The mean radius and mean inverse radius of a donor with a central-cell attraction, for l = 2

One particle moves in the 3D continuum with H = −½∇² + V, where V = −1/r − exp(−r/5)/(4r). Its lowest state with angular momentum l = 2 is ψ, with energy E₀. Enclose the mean radius ⟨r⟩ and the mean inverse radius ⟨1/r⟩, using trial functions that are r² exp(−κr) times a polynomial of n terms. Bounds are rounded outwards. Widths are taken from the printed bounds; other table entries, intermediate steps and diagnostics use unrounded values.

The bound τ is rounded up, except where it multiplies another number. The table's energies E are rounded up too.

The exponential is at most 1, so V ≥ −5/(4r), and the second l = 2 level is at least that Coulomb problem's, β = −25/512.

Take the radial trial function φ = g = r² exp(−3r/8). Averages over the density g²r² are [rᵏ exp(−μr)] = (243/1310720)(k + 6)!/(3/4 + μ)^(k + 7). Hφ = hg, with h = 1/(8r) − 9/128 − exp(−r/5)/(4r). So E = [h] ≈ 1/64 − 9/128 − 0.007566168 ≈ −0.062254, and [h²] ≈ 3/10240 − 9/4096 + 81/16384 − 0.0003593930 + 0.001063992 + 0.0001382606 ≈ 0.00388241, which before rounding leaves the variance σ² ≈ 6.8916×10⁻⁶. By Temple and Eckart, φ's angle to ψ has tan θ ≤ τ = σ/(β − E) = 0.0026252/0.013426 ≈ 0.19554.

A small angle alone does not bound an unbounded A. But expanding ⟨ψ|A|φ⟩ about either state shows that their means differ by at most τ(Δ + Δ_ψ), where Δ and Δ_ψ are the standard deviations of A in φ and ψ. For A = r, φ has ⟨A⟩ = 28/3 ≈ 9.333 and ⟨A²⟩ = 896/9, so Δ = 3.528. The gap limits ψ's spread: Aψ's excited part has the energy ½⟨A′²⟩, so Δ_ψ² ≤ ⟨A′²⟩/(2(β − E)) ≤ 6.103². So ⟨A⟩ ≤ 9.333 + 0.1955×(3.528 + 6.103) ≈ 11.22. From below, A ≥ 0 is enough (Weinhold): ⟨A⟩ ≥ ⟨ψ|A|φ⟩²/9.333 ≥ (9.333 − 0.1955×3.528)²/(9.333(1 + τ²)) ≈ 7.709.

For A = 1/r, φ has ⟨A⟩ = 1/8 = 0.125 and ⟨A²⟩ = 3/160, so Δ = 0.05590. For l = 2, the kinetic energy T obeys T/2 − 5/(4r) ≥ −25/144, so T ≤ 2(H + 25/144), and Hardy's 1/r² ≤ 8T/25 gives Δ_ψ² ≤ 0.07127 − ⟨A⟩² ≤ 0.2475², with the lower bound found next. So ⟨A⟩ ≤ 0.1250 + 0.1955×(0.05590 + 0.2475) ≈ 0.1844. From below, A ≥ 0 is enough (Weinhold): ⟨A⟩ ≥ ⟨ψ|A|φ⟩²/0.1250 ≥ (0.1250 − 0.1955×0.05590)²/(0.1250(1 + τ²)) ≈ 0.1002.

Each row takes the round κ with the least τ, in a range set by a numerical estimate of ⟨r⟩, with round coefficients up to n = 2 and Ritz vectors beyond, all evaluated in exact rationals. The times leave out the search:
n | κ | ms | E | σ | τ | ⟨r⟩ in φ | in ψ | ⟨1/r⟩ in φ | in ψ
1 | 3/8 | 0.4 | −0.0622536 | 0.00263 | 0.196 | 9.333 | [7.7, 11.3] | 0.1250 | [0.100, 0.185]
2 | 2/5 | 0.8 | −0.0622494 | 0.00223 | 0.167 | 9.129 | [7.8, 10.8] | 0.1277 | [0.106, 0.178]
3 | 2/5 | 2 | −0.0622904 | 0.000381 | 0.0284 | 9.298 | [9.08, 9.58] | 0.1264 | [0.123, 0.135]
4 | 2/5 | 3 | −0.0622906 | 0.000210 | 0.0156 | 9.296 | [9.18, 9.45] | 0.1265 | [0.1246, 0.1311]
6 | 2/5 | 5 | −0.0622907 | 2.66×10⁻⁵ | 0.00198 | 9.296 | [9.281, 9.316] | 0.12646 | [0.12622, 0.12704]
8 | 2/5 | 10 | −0.0622907 | 3.99×10⁻⁶ | 0.000297 | 9.2959 | [9.2937, 9.2989] | 0.12646 | [0.12642, 0.12655]
12 | 1/2 | 18 | −0.0622907 | 2.18×10⁻⁸ | 1.62×10⁻⁶ | 9.295932 | [9.295919, 9.295948] | 0.12645572 | [0.12645553, 0.12645620]

The last intervals are 0.00031% and 0.00053% of their middles wide. Finite differences (uncertified) give ⟨r⟩ = 9.296 and ⟨1/r⟩ = 0.1265, and the rest of the spectrum from −0.0336, so β keeps 47% of the gap. The worked φ's true tan θ is 0.018, against 0.20. For ⟨r⟩, the true Δ_ψ is 3.60, against the last row's bound of 6.10.